# A lower bound from sets of anticommuting Pauli strings: one C–H σ bond and one unpaired electron of HC≡C···H···BeH with H1 1.06 Å from C2 and 2.57 Å from Be

The reacting complex HC≡C···H···BeH, with H1 1.06 Å from C2 and 2.57 Å from Be, in a straight line. We keep 3 electrons in 3 atom-centred combinations of ROHF/def2-SVP orbitals of the doublet, and freeze the other 16. They are 1 = s(H1), 2 = sp(C2→H1), 3 = sp(Be). Only the Coulomb integrals (pp|qq) are kept, and the mean field of the others is included in h.

H = Σ h_pq E_pq + ½ Σ (pq|rs) (E_pq E_rs − δ_qr E_ps), where E_pq = a†_p↑ a_q↑ + a†_p↓ a_q↓. It is defined by these rounded integrals, in units of 5 millihartree, with h_pq = h_qp and (pq|rs) = (qp|rs) = (rs|pq). Any others are zero.
h11 = −228, h22 = −255, h33 = −153, h12 = −92, h13 = −23, h23 = 9
(11|11) = 173, (11|22) = 107, (11|33) = 55, (22|22) = 169, (22|33) = 39, (33|33) = 85

Proved bounds are rounded outwards, and the gaps between them come from the printed numbers. Means, estimates and other approximate numbers below are rounded one at a time, so a list of them can miss its exact total in the last digit, and one that shows as zero may just be small. The bounds and gains that are used to compare choices come from unrounded coefficients, so a proof with rounded ones can differ from them. Choices that are combined are tuned again together, so their gains do not simply add.

The aim is to bound the lowest energy E with two up and one down electron from below, mainly by using which terms of H anticommute.

## Pauli strings

Give each spin orbital a qubit, and write a string as its 3 up qubits, a dot and its 3 down qubits. The Jordan–Wigner mapping turns an occupation into (1 − Z)/2, and a hop a†_p a_q + a†_q a_p into (XZ…ZX + YZ…ZY)/2, running from p to q. With fixed numbers of up and down electrons, exchanging X and Y in a half that has an even number of each, as all of ours do, leaves a string's mean unchanged. So we may add up the coefficients of such equivalent strings, and later use whichever of them is convenient. Then E is the mean, in the ground state, of
−328.25 − 10.25 ZII·III + 12.25 IZI·III + 8.25 IIZ·III − 10.25 III·ZII + 12.25 III·IZI + 8.25 III·IIZ + 26.75 ZZI·III + 13.75 ZIZ·III + 43.25 ZII·ZII + 26.75 ZII·IZI + 13.75 ZII·IIZ + 9.75 IZZ·III + 26.75 IZI·ZII + 42.25 IZI·IZI + 9.75 IZI·IIZ + 13.75 IIZ·ZII + 9.75 IIZ·IZI + 21.25 IIZ·IIZ + 26.75 III·ZZI + 13.75 III·ZIZ + 9.75 III·IZZ − 92 XXI·III − 23 XZX·III + 9 IXX·III − 92 III·XXI − 23 III·XZX + 9 III·IXX

Each string P has P² = 1, so 1 ± P = (1 ± P)²/2 is a square. Bounding every string by itself gives E ≥ −328.25 − 617.25 = −945.5.

## A trial state

H is small enough to diagonalize numerically, so we use the ground state and its energy to choose a short trial state, allowing up to nine configurations and 36 determinants in all. For an upper bound, mix these configurations, where |02↑⟩ means a†_2↑ a†_2↓ a†_3↑ acting on the vacuum, and so on:
φ1 = |↑↓↑⟩ − |↓↑↑⟩
φ2 = |02↑⟩
φ3 = |20↑⟩
φ4 = |↑20⟩
φ5 = |2↑0⟩
φ6 = |0↑2⟩
The determinant |↑↓↑⟩ has the energy −228 − 255 − 153 + 107 + 55 + 39 = −435. By the Slater–Condon rules, the lower triangle of ⟨φi|H + 435|φj⟩ is
φ1: 0
φ2: −184, 19
φ3: −184, 0, 109
φ4: −9, −23, 0, 80
φ5: 23, 0, 9, 92, 111
φ6: 23, −9, 0, 0, 0, 37
Take ψ = 19 φ1 + 20 φ2 + 13 φ3 + 4 φ4 − 3 φ5 − φ6. Then ⟨ψ|H + 435|ψ⟩ = −213493 and ⟨ψ|ψ⟩ = 1317, so E ≤ −435 − 213493/1317 ≤ −597.10.

## Using the numbers of electrons

A term c P wastes |c| + c ⟨P⟩, which we work out, like the later slacks and sums of squares, from unrounded means. In ψ, the strings with only Z waste about 284.0, because they can't all take their best signs at once, and the others waste 64.4. But the numbers of electrons are fixed, so
M↑ = 1 + ZII·III + IZI·III + IIZ·III
M↓ = −1 + III·ZII + III·IZI + III·IIZ
are zero. So we can add ½ (M B + B M) for any B, which is the product M B without the pairs of strings that anticommute. Each string in B adds its coefficient to all its products with a single Z, so it can reduce several of them at once. We can also subtract a product (1 ± P)(1 ± P′) of commuting strings, which is a square, and wastes little if one factor nearly vanishes in ψ. We let B have a constant, each single Z and each hop with a nonzero (pq|rr), and allow every product in which P and P′ are single Z, or are ZZ that share a Z. We expect good multiples to cancel the strings whose signs are wrong for ψ, and to leave large ones with the right sign, as the next step will need those. To find the multiples, we don't use ψ, but look ahead, and tune them for a high bound together with sets of anticommuting strings of any size, with a small penalty on the products. We keep those multiples throughout, though others may suit single strings or pairs better. With multiples that were tuned numerically, together with anticommuting sets, adding
M↑ (−1 − 8.5 ZII·III − 14.25 IZI·III − 1.25 IIZ·III − 17.75 III·ZII − 14 III·IZI − 0.75 III·IIZ) + M↓ (−2.5 − 13 ZII·III − 9 IZI·III + 4 IIZ·III − 18.75 III·ZII − 6.5 III·IZI + 5 III·IIZ)
and subtracting
2.5(1 + IZI·III)(1 + III·IZI)
leaves the constant −373.5 and these strings.

| string | coefficient | mean in ψ |
| --- | --- | --- |
| ZII·III | −6.75 | 0.16 |
| IZI·III | 3.5 | −0.20 |
| IIZ·III | 2 | −0.96 |
| III·ZII | −11.75 | 0.18 |
| III·IZI | −0.25 | −0.18 |
| ZZI·III | 4 | −0.96 |
| ZIZ·III | 4 | −0.20 |
| ZII·ZII | 12.5 | −0.12 |
| ZII·IZI | −0.25 | 0.12 |
| IZZ·III | −5.75 | 0.16 |
| IZI·IZI | 16.75 | −0.11 |
| IIZ·IZI | −0.25 | 0.17 |
| IIZ·IIZ | 24.5 | −0.96 |
| III·ZZI | 1.5 | −1.00 |
| III·IZZ | 8.25 | −0.18 |
| XXI·III | −92 | 0.95 |
| XZX·III | −23 | 0.21 |
| IXX·III | 9 | −0.17 |
| III·XXI | −92 | 0.97 |
| III·XZX | −23 | 0.03 |
| III·IXX | 9 | 0.03 |

The product wastes about 1.3. Now the strings with only Z waste about 60.7 and the others 64.4, and bounding each by itself gives E ≥ −373.5 − 350 = −723.5.

## Pairs of anticommuting strings

Two strings anticommute when the number of places at which they have different letters, neither of them I, is odd. If all the strings in A = Σ c P anticommute with each other, their cross terms cancel and A² = Σ c². So for any r ≥ √(Σ c²), r + A ≥ (r + A)²/2r ≥ 0, and the whole set costs r in place of Σ |c|. We take r to be that root, rounded up. A small term x that joins a large term z then adds only about x²/2z. So we expect a string whose mean is small to do best with a partner that is large and already has the right sign. A large string can be divided among several sets, and it is best divided in proportion to the sizes of its partners.

Searching numerically through the 46 inequivalent pairs for the best bound, and then dropping any that add little, gives these.

| set | r | slack in ψ |
| --- | --- | --- |
| −6.75 ZII·III − 11.8 XXI·III | 13.6 | 1.30 |
| 3.5 IZI·III − 6.1 XXI·III | 7.04 | 0.55 |
| 4 ZIZ·III − 7 XXI·III | 8.07 | 0.62 |
| −5.75 IZZ·III − 10.1 XXI·III | 11.63 | 1.11 |
| 16.75 IZI·IZI − 29.4 XXI·III | 33.84 | 3.98 |
| 24.5 IIZ·IIZ − 14 XZX·III | 28.22 | 1.77 |
| −15.8 XXI·III − 9 XZX·III | 18.19 | 1.27 |
| 4 ZZI·III + 2.3 IXX·III | 4.62 | 0.37 |
| −11.8 XXI·III + 6.7 IYY·III | 13.57 | 1.16 |
| −11.75 III·ZII − 16.8 III·XXI | 20.51 | 2.08 |
| 12.5 ZII·ZII − 17.8 III·XXI | 21.76 | 2.98 |
| 8.25 III·IZZ − 11.8 III·XXI | 14.4 | 1.45 |
| −32.8 III·XXI − 23 III·XZX | 40.07 | 7.58 |
| −12.8 III·XXI + 9 III·IYY | 15.65 | 3.50 |

That leaves, outside any set,
2 IIZ·III − 0.25 III·IZI − 0.25 ZII·IZI − 0.25 IIZ·IZI + 1.5 III·ZZI
whose sizes add up to 4.25, with a slack of about 0.80 in ψ.
Hence E ≥ −373.5 − 13.6 − 7.04 − 8.07 − 11.63 − 33.84 − 28.22 − 18.19 − 4.62 − 13.57 − 20.51 − 21.76 − 14.4 − 40.07 − 15.65 − 4.25 = −628.92.

## Larger sets

The same square shows that the means of anticommuting strings obey the uncertainty relation Σ ⟨P⟩² ≤ 1. The bound above, with its best shares, would be reached if each string had the mean −c/r of its set, or ±1 outside any set. A larger set can help only if those means break the relation. Repeat the numerical search, with sets of any size. Its result includes eleven larger sets. The table has the three with the largest r, and for comparison four random sets, cut to their three largest strings. The last column is what each would add alone to the pairs' bound (computed, not proved).

| source | strings | means that reach the bound | their sum of squares | the same sum in ψ | gain |
| --- | --- | --- | --- | --- | --- |
| the search | III·ZII, III·XXI, III·XZX | 0.57, 0.82, 0.57 | 1.33 | 0.98 | 4.9 |
| the search | IZI·IZI, III·XXI, III·IYY | −0.50, 0.82, −0.57 | 1.25 | 0.96 | 2.1 |
| the search | ZII·ZII, XXI·III, XZX·III | −0.57, 0.87, 0.50 | 1.33 | 0.96 | 3.7 |
| random | ZII·III, XXI·III, XZX·III | 0.50, 0.87, 0.50 | 1.25 | 0.97 | 2.3 |
| random | III·IZI, III·XXI, III·IYY | 1.00, 0.82, −0.57 | 2.00 | 0.97 | 0.2 |
| random | IZI·IZI, XXI·III, IYY·III | −0.50, 0.87, −0.50 | 1.25 | 0.95 | 2.8 |
| random | IIZ·IIZ, XZX·III, IXX·III | −0.87, 0.50, −0.50 | 1.25 | 1.00 | 2.5 |

In full, that search gives these sets.

| set | r | slack in ψ |
| --- | --- | --- |
| −6.75 ZII·III − 19.1 XXI·III − 5.1 XZX·III | 20.89 | 0.58 |
| 9.8 ZII·ZII − 27.6 XXI·III − 7.4 XZX·III | 30.21 | 1.21 |
| −5.75 IZZ·III − 16.3 XXI·III − 4.3 XZX·III | 17.82 | 0.50 |
| 24.5 IIZ·IIZ − 6.2 XZX·III + 4 IXX·III | 25.59 | 0.07 |
| 3.5 IZI·III − 8.6 XXI·III + 1.5 IYY·III | 9.41 | 0.28 |
| 4 ZIZ·III − 9.8 XXI·III + 1.7 IYY·III | 10.73 | 0.32 |
| 4.3 IZI·IZI − 10.6 XXI·III + 1.8 IYY·III | 11.58 | 0.69 |
| −11.75 III·ZII − 32.3 III·XXI − 11.9 III·XZX | 36.38 | 2.56 |
| 2.7 ZII·ZII − 7.4 III·XXI − 2.7 III·XZX | 8.33 | 0.75 |
| 8.25 III·IZZ − 22.7 III·XXI − 8.4 III·XZX | 25.58 | 1.81 |
| 12.45 IZI·IZI − 29.6 III·XXI + 9 III·IYY | 33.35 | 3.51 |

That leaves, outside any set,
2 IIZ·III − 0.25 III·IZI + 4 ZZI·III − 0.25 ZII·IZI − 0.25 IIZ·IZI + 1.5 III·ZZI
whose sizes add up to 8.25, with a slack of about 0.95 in ψ.
Hence E ≥ −373.5 − 20.89 − 30.21 − 17.82 − 25.59 − 9.41 − 10.73 − 11.58 − 36.38 − 8.33 − 25.58 − 33.35 − 8.25 = −611.62.

## Result

So −611.62 ≤ E ≤ −597.10 is proved for this Hamiltonian. The window is 14.52 wide (about 73 millihartree). Diagonalizing in floating point gives E ≈ −597.45, which isn't part of the proof.

# The same method for 3 electrons in 3 orbitals of HC≡C···H···BeH with H1 1.45 Å from C2 and 1.40 Å from Be

The reacting complex HC≡C···H···BeH, with H1 1.45 Å from C2 and 1.40 Å from Be, in a straight line. We keep 3 electrons in 3 atom-centred combinations of ROHF/def2-SVP orbitals of the doublet, and freeze the other 16. They are 1 = s(H1), 2 = sp(C2), 3 = sp(Be). Only the Coulomb integrals (pp|qq) are kept, and the mean field of the others is included in h.

H = Σ h_pq E_pq + ½ Σ (pq|rs) (E_pq E_rs − δ_qr E_ps), where E_pq = a†_p↑ a_q↑ + a†_p↓ a_q↓. It is defined by these rounded integrals, in units of 5 millihartree, with h_pq = h_qp and (pq|rs) = (qp|rs) = (rs|pq). Any others are zero.
h11 = −260, h22 = −258, h33 = −165, h12 = −50, h13 = −66, h23 = 6
(11|11) = 188, (11|22) = 89, (11|33) = 85, (22|22) = 137, (22|33) = 50, (33|33) = 92

The aim is to bound the lowest energy E with two up and one down electron from below, mainly by using which terms of H anticommute.

## Pauli strings

Give each spin orbital a qubit, and write a string as its 3 up qubits, a dot and its 3 down qubits. With fixed numbers of up and down electrons, exchanging X and Y in a half that has an even number of each, as all of ours do, leaves a string's mean unchanged. So we may add up the coefficients of such equivalent strings, and later use whichever of them is convenient. Then E is the mean, in the ground state, of
−354.75 − 4 ZII·III + 25.25 IZI·III − 8 IIZ·III − 4 III·ZII + 25.25 III·IZI − 8 III·IIZ + 22.25 ZZI·III + 21.25 ZIZ·III + 47 ZII·ZII + 22.25 ZII·IZI + 21.25 ZII·IIZ + 12.5 IZZ·III + 22.25 IZI·ZII + 34.25 IZI·IZI + 12.5 IZI·IIZ + 21.25 IIZ·ZII + 12.5 IIZ·IZI + 23 IIZ·IIZ + 22.25 III·ZZI + 21.25 III·ZIZ + 12.5 III·IZZ − 50 XXI·III − 66 XZX·III + 6 IXX·III − 50 III·XXI − 66 III·XZX + 6 III·IXX

Bounding every string by itself gives E ≥ −354.75 − 646.75 = −1001.5.

## A trial state

H is small enough to diagonalize numerically, so we use the ground state and its energy to choose a short trial state, allowing up to nine configurations and 36 determinants in all. For an upper bound, mix these configurations, where |2↑0⟩ means a†_1↑ a†_1↓ a†_2↑ acting on the vacuum, and so on:
φ1 = |↑↑↓⟩ + |↑↓↑⟩ − 2|↓↑↑⟩
φ2 = |2↑0⟩
φ3 = |0↑2⟩
φ4 = |02↑⟩
φ5 = |↑20⟩
φ6 = |20↑⟩
φ7 = |↑02⟩
The determinant |↑↑↓⟩ has the energy −260 − 258 − 165 + 89 + 85 + 50 = −459. By the Slater–Condon rules, the lower triangle of ⟨φi|H + 459|φj⟩ is
φ1: 0
φ2: 198, 47
φ3: 198, 0, 63
φ4: −150, 0, −6, 15
φ5: 0, 50, 0, −66, −2
φ6: −150, 6, 0, 0, 0, 132
φ7: 0, 0, −50, 0, 0, 66, 131
Take ψ = 13 φ1 − 19 φ2 − 14 φ3 + 20 φ4 + 17 φ5 + 9 φ6 − 5 φ7. Then ⟨ψ|H + 459|ψ⟩ = −323092 and ⟨ψ|ψ⟩ = 2366, so E ≤ −459 − 323092/2366 ≤ −595.55.

## Using the numbers of electrons

A term c P wastes |c| + c ⟨P⟩, which we work out, like the later slacks and sums of squares, from unrounded means. In ψ, the strings with only Z waste about 319.1, because they can't all take their best signs at once, and the others waste 86.9. But the numbers of electrons are fixed, so
M↑ = 1 + ZII·III + IZI·III + IIZ·III
M↓ = −1 + III·ZII + III·IZI + III·IIZ
are zero. So we can add ½ (M B + B M) for any B, which is the product M B without the pairs of strings that anticommute. With multiples that were tuned numerically, together with anticommuting sets, adding
M↑ (1.25 − 11.25 ZII·III − 11 IZI·III − IIZ·III − 16 III·ZII − 9.25 III·IZI − 9.5 III·IIZ) + M↓ (−2 − 14 ZII·III − 3 IZI·III − 6.25 IIZ·III − 13.25 III·ZII − 4.5 III·IZI − 8 III·IIZ)
and subtracting
18.75(1 + IZI·III)(1 + III·IZI) + 1.5(1 − IIZ·III)(1 − III·IIZ) + 1.5(1 + ZIZ·III)(1 − ZII·IZI) + 1.75(1 + ZIZ·III)(1 + ZII·IIZ) + 3.25(1 + IZI·ZII)(1 + IZI·IZI) + (1 − IIZ·ZII)(1 − IIZ·IZI)
leaves the constant −428.25 and these strings.

| string | coefficient | mean in ψ |
| --- | --- | --- |
| IZI·III | −0.25 | −0.77 |
| III·ZII | −8.75 | 0.05 |
| III·IZI | −0.25 | 0.27 |
| III·IIZ | −10 | 0.67 |
| ZIZ·III | 5.75 | −0.77 |
| ZII·ZII | 17 | −0.12 |
| ZII·IZI | 0.5 | 0.12 |
| ZII·IIZ | −4 | 0.07 |
| IZZ·III | 0.5 | 0.08 |
| IIZ·IZI | −0.5 | −0.07 |
| IIZ·IIZ | 4 | −0.26 |
| III·ZZI | 0.25 | −0.67 |
| XXI·III | −50 | 0.48 |
| XZX·III | −66 | 0.86 |
| IXX·III | 6 | −0.39 |
| III·XXI | −50 | 0.81 |
| III·XZX | −66 | 0.55 |
| III·IXX | 6 | 0.48 |

The products waste about 4.8. Now the strings with only Z waste about 36.8 and the others 86.9, and bounding each by itself gives E ≥ −428.25 − 295.75 = −724.

## Pairs of anticommuting strings

Searching numerically through the 40 inequivalent pairs for the best bound, and then dropping any that add little, gives these.

| set | r | slack in ψ |
| --- | --- | --- |
| 17 ZII·ZII − 16.7 XZX·III | 23.84 | 7.41 |
| −50 XXI·III − 49.3 XZX·III | 70.22 | 4.04 |
| 5.75 ZIZ·III + 6 IYY·III | 8.32 | 1.59 |
| −8.75 III·ZII − 7.9 III·XZX | 11.79 | 6.93 |
| −10 III·IIZ − 9.1 III·XZX | 13.53 | 1.78 |
| −4 ZII·IIZ − 3.6 III·XZX | 5.39 | 3.10 |
| −50 III·XXI − 45.4 III·XZX | 67.54 | 1.79 |
| 4 IIZ·IIZ + 6 III·IXX | 7.22 | 9.04 |

That leaves, outside any set,
−0.25 IZI·III − 0.25 III·IZI + 0.5 ZII·IZI + 0.5 IZZ·III − 0.5 IIZ·IZI + 0.25 III·ZZI
whose sizes add up to 2.25, with a slack of about 2.34 in ψ.
Hence E ≥ −428.25 − 23.84 − 70.22 − 8.32 − 11.79 − 13.53 − 5.39 − 67.54 − 7.22 − 2.25 = −638.35.

## Larger sets

Repeat the numerical search, with sets of any size. Its result includes eight larger sets. The table has the three with the largest r, and for comparison four random sets, cut to their three largest strings. The last column is what each would add alone to the pairs' bound (computed, not proved).

| source | strings | means that reach the bound | their sum of squares | the same sum in ψ | gain |
| --- | --- | --- | --- | --- | --- |
| the search | ZII·ZII, XXI·III, XZX·III | −0.71, 0.71, 0.70 | 1.51 | 0.98 | 9.5 |
| the search | III·ZII, III·XXI, III·XZX | 0.74, 0.74, 0.67 | 1.55 | 0.97 | 5.8 |
| the search | ZII·ZII, III·XXI, III·XZX | −0.71, 0.74, 0.67 | 1.51 | 0.98 | 9.1 |
| random | IZI·III, XXI·III, IYY·III | 1.00, 0.71, −0.72 | 2.03 | 0.97 | 0.2 |
| random | ZII·IIZ, III·XZX, III·IXX | 0.74, 0.67, −0.83 | 1.69 | 0.54 | 1.5 |
| random | IZZ·III, XXI·III, XZX·III | −1.00, 0.71, 0.70 | 2.00 | 0.97 | 0.5 |
| random | IIZ·IZI, XZX·III, IXX·III | 1.00, 0.70, −0.72 | 2.01 | 0.89 | 0.4 |

In full, that search gives these sets.

| set | r | slack in ψ |
| --- | --- | --- |
| 10.8 ZII·ZII − 31.8 XXI·III − 42 XZX·III | 53.78 | 1.22 |
| −4 ZII·IIZ − 11.9 XXI·III − 15.7 XZX·III | 20.11 | 0.66 |
| 0.5 IZZ·III − 1.5 XXI·III − 2 XZX·III | 2.55 | 0.15 |
| 4 IIZ·IIZ − 6.3 XZX·III + 3 IXX·III | 8.05 | 0.43 |
| 5.75 ZIZ·III − 4.8 XXI·III + 3 IYY·III | 8.07 | 0.21 |
| −8.75 III·ZII − 29.2 III·XXI − 31.5 III·XZX | 43.84 | 2.20 |
| 6.2 ZII·ZII − 20.8 III·XXI − 22.4 III·XZX | 31.2 | 1.14 |
| −10 III·IIZ − 12.1 III·XZX + 6 III·IXX | 16.81 | 6.27 |

That leaves, outside any set,
−0.25 IZI·III − 0.25 III·IZI + 0.5 ZII·IZI − 0.5 IIZ·IZI + 0.25 III·ZZI
whose sizes add up to 1.75, with a slack of about 1.80 in ψ.
Hence E ≥ −428.25 − 53.78 − 20.11 − 2.55 − 8.05 − 8.07 − 43.84 − 31.2 − 16.81 − 1.75 = −614.41.

## Result

So −614.41 ≤ E ≤ −595.55 is proved for this Hamiltonian. The window is 18.86 wide (about 94 millihartree). Diagonalizing in floating point gives E ≈ −596.31, which isn't part of the proof.

# The same method for one Be–H σ bond and one unpaired electron of HC≡C···H···BeH with H1 2.34 Å from C2 and 1.29 Å from Be

The reacting complex HC≡C···H···BeH, with H1 2.34 Å from C2 and 1.29 Å from Be, in a straight line. We keep 3 electrons in 3 atom-centred combinations of ROHF/def2-SVP orbitals of the doublet, and freeze the other 16. They are 1 = s(H1), 2 = sp(Be→H1), 3 = sp(C2). Only the Coulomb integrals (pp|qq) are kept, and the mean field of the others is included in h.

H = Σ h_pq E_pq + ½ Σ (pq|rs) (E_pq E_rs − δ_qr E_ps), where E_pq = a†_p↑ a_q↑ + a†_p↓ a_q↓. It is defined by these rounded integrals, in units of 5 millihartree, with h_pq = h_qp and (pq|rs) = (qp|rs) = (rs|pq). Any others are zero.
h11 = −226, h22 = −144, h33 = −215, h12 = −69, h13 = −12, h23 = −1
(11|11) = 178, (11|22) = 84, (11|33) = 56, (22|22) = 88, (22|33) = 38, (33|33) = 135

The aim is to bound the lowest energy E with two up and one down electron from below, mainly by using which terms of H anticommute.

## Pauli strings

Give each spin orbital a qubit, and write a string as its 3 up qubits, a dot and its 3 down qubits. With fixed numbers of up and down electrons, exchanging X and Y in a half that has an even number of each, as all of ours do, leaves a string's mean unchanged. So we may add up the coefficients of such equivalent strings, and later use whichever of them is convenient. Then E is the mean, in the ground state, of
−306.75 − 1.5 ZII·III − 11 IZI·III + 26.75 IIZ·III − 1.5 III·ZII − 11 III·IZI + 26.75 III·IIZ + 21 ZZI·III + 14 ZIZ·III + 44.5 ZII·ZII + 21 ZII·IZI + 14 ZII·IIZ + 9.5 IZZ·III + 21 IZI·ZII + 22 IZI·IZI + 9.5 IZI·IIZ + 14 IIZ·ZII + 9.5 IIZ·IZI + 33.75 IIZ·IIZ + 21 III·ZZI + 14 III·ZIZ + 9.5 III·IZZ − 69 XXI·III − 12 XZX·III − IXX·III − 69 III·XXI − 12 III·XZX − III·IXX

Bounding every string by itself gives E ≥ −306.75 − 520.75 = −827.5.

## A trial state

H is small enough to diagonalize numerically, so we use the ground state and its energy to choose a short trial state, allowing up to nine configurations and 36 determinants in all. For an upper bound, mix these configurations, where |20↑⟩ means a†_1↑ a†_1↓ a†_3↑ acting on the vacuum, and so on:
φ1 = |↑↓↑⟩ − |↓↑↑⟩
φ2 = |20↑⟩
φ3 = |02↑⟩
φ4 = |↑02⟩
φ5 = |0↑2⟩
The determinant |↑↓↑⟩ has the energy −226 − 144 − 215 + 84 + 56 + 38 = −407. By the Slater–Condon rules, the lower triangle of ⟨φi|H + 407|φj⟩ is
φ1: 0
φ2: −138, 30
φ3: −138, 0, 68
φ4: 1, 12, 0, −2
φ5: 12, 0, 1, −69, 44
Take ψ = 20 φ1 + 19 φ2 + 15 φ3 − 4 φ4 − 3 φ5. Then ⟨ψ|H + 407|ψ⟩ = −166356 and ⟨ψ|ψ⟩ = 1411, so E ≤ −407 − 166356/1411 ≤ −524.89.

## Using the numbers of electrons

A term c P wastes |c| + c ⟨P⟩, which we work out, like the later slacks and sums of squares, from unrounded means. In ψ, the strings with only Z waste about 275.3, because they can't all take their best signs at once, and the others waste 27.3. But the numbers of electrons are fixed, so
M↑ = 1 + ZII·III + IZI·III + IIZ·III
M↓ = −1 + III·ZII + III·IZI + III·IIZ
are zero. So we can add ½ (M B + B M) for any B, which is the product M B without the pairs of strings that anticommute. With multiples that were tuned numerically, together with anticommuting sets, adding
M↑ (1 − 5.5 ZII·III − IZI·III − 8.5 IIZ·III − 10 III·ZII − 3.75 III·IZI − 1.75 III·IIZ) + M↓ (−0.5 − 15.5 ZII·III − 11 IZI·III − 5.75 IIZ·III − 12.25 III·ZII − 8.75 III·IZI − 0.75 III·IIZ)
and subtracting
25(1 + IIZ·III)(1 + III·IIZ) + 3(1 + ZZI·III)(1 + ZII·IZI) + 3.25(1 + ZZI·III)(1 − ZII·IIZ) + 1.25(1 + IIZ·ZII)(1 + IIZ·IIZ)
leaves the constant −374.5 and these strings.

| string | coefficient | mean in ψ |
| --- | --- | --- |
| ZII·III | 9.5 | −0.10 |
| III·ZII | 0.25 | −0.08 |
| III·IZI | −6.5 | 0.11 |
| III·IIZ | 0.25 | 0.96 |
| ZZI·III | 8.25 | −1.00 |
| ZII·ZII | 19 | −0.16 |
| ZII·IZI | −1.25 | 0.15 |
| IZI·IZI | 4.25 | −0.15 |
| IIZ·ZII | −3 | 0.08 |
| III·ZIZ | −0.25 | −0.11 |
| XXI·III | −69 | 0.98 |
| XZX·III | −12 | 0.00 |
| IXX·III | −1 | 0.00 |
| III·XXI | −69 | 0.96 |
| III·XZX | −12 | 0.19 |
| III·IXX | −1 | 0.18 |

The products waste about 0.0. Now the strings with only Z waste about 38.8 and the others 27.3, and bounding each by itself gives E ≥ −374.5 − 216.5 = −591.

## Pairs of anticommuting strings

Searching numerically through the 34 inequivalent pairs for the best bound, and then dropping any that add little, gives these.

| set | r | slack in ψ |
| --- | --- | --- |
| 9.5 ZII·III − 20.1 XXI·III | 22.24 | 1.56 |
| 8.7 ZII·ZII − 18.3 XXI·III | 20.27 | 0.96 |
| −1.25 ZII·IZI − 2.6 XXI·III | 2.89 | 0.16 |
| 4.25 IZI·IZI − 8.9 XXI·III | 9.87 | 0.52 |
| 6.15 ZZI·III − 2.9 XZX·III | 6.8 | 0.65 |
| −19.1 XXI·III − 9.1 XZX·III | 21.16 | 2.43 |
| 2.1 ZZI·III − IXX·III | 2.33 | 0.23 |
| −6.5 III·IZI − 13.7 III·XXI | 15.17 | 1.22 |
| 10.3 ZII·ZII − 21.7 III·XXI | 24.03 | 1.50 |
| −3 IIZ·ZII − 6.3 III·XXI | 6.98 | 0.67 |
| −25.2 III·XXI − 12 III·XZX | 27.92 | 1.32 |
| −2.1 III·XXI − III·IYY | 2.33 | 0.13 |

That leaves, outside any set,
0.25 III·ZII + 0.25 III·IIZ − 0.25 III·ZIZ
whose sizes add up to 0.75, with a slack of about 1.00 in ψ.
Hence E ≥ −374.5 − 22.24 − 20.27 − 2.89 − 9.87 − 6.8 − 21.16 − 2.33 − 15.17 − 24.03 − 6.98 − 27.92 − 2.33 − 0.75 = −537.24.

## Larger sets

Repeat the numerical search, with sets of any size. Its result includes seven larger sets. The table has the three with the largest r, and for comparison four random sets, cut to their three largest strings. The last column is what each would add alone to the pairs' bound (computed, not proved).

| source | strings | means that reach the bound | their sum of squares | the same sum in ψ | gain |
| --- | --- | --- | --- | --- | --- |
| the search | ZII·ZII, III·XXI, III·XZX | −0.43, 0.90, 0.43 | 1.18 | 0.99 | 3.3 |
| the search | ZII·III, XXI·III, XZX·III | −0.43, 0.90, 0.43 | 1.18 | 0.97 | 2.4 |
| the search | ZII·ZII, XXI·III, XZX·III | −0.43, 0.90, 0.43 | 1.18 | 0.99 | 2.8 |
| random | III·ZII, III·XXI, III·XZX | −1.00, 0.90, 0.43 | 2.00 | 0.97 | 0.2 |
| random | III·IZI, III·XXI, III·IYY | 0.43, 0.90, 0.43 | 1.18 | 0.97 | 0.4 |
| random | IZI·IZI, XXI·III, IYY·III | −0.43, 0.90, 0.43 | 1.18 | 0.98 | 0.4 |
| random | IIZ·ZII, XZX·III, IXX·III | 0.43, 0.43, 0.43 | 0.55 | 0.01 | 0.0 |

In full, that search gives these sets.

| set | r | slack in ψ |
| --- | --- | --- |
| 9.5 ZII·III − 31.6 XXI·III − 6.6 XZX·III | 33.66 | 1.70 |
| 6.4 ZII·ZII − 21.3 XXI·III − 4.5 XZX·III | 22.7 | 0.81 |
| −1.25 ZII·IZI − 4.2 XXI·III − 0.9 XZX·III | 4.48 | 0.18 |
| 4.25 IZI·IZI − 11.9 XXI·III − IYY·III | 12.68 | 0.38 |
| 12.6 ZII·ZII − 41.8 III·XXI − 9.7 III·XZX | 44.73 | 0.60 |
| −3 IIZ·ZII − 9.9 III·XXI − 2.3 III·XZX | 10.6 | 0.38 |
| −6.5 III·IZI − 17.3 III·XXI − III·IYY | 18.51 | 0.92 |

That leaves, outside any set,
0.25 III·ZII + 0.25 III·IIZ + 8.25 ZZI·III − 0.25 III·ZIZ
whose sizes add up to 9, with a slack of about 1.00 in ψ.
Hence E ≥ −374.5 − 33.66 − 22.7 − 4.48 − 12.68 − 44.73 − 10.6 − 18.51 − 9 = −530.86.

## Result

So −530.86 ≤ E ≤ −524.89 is proved for this Hamiltonian. The window is 5.97 wide (about 30 millihartree). Diagonalizing in floating point gives E ≈ −525.19, which isn't part of the proof.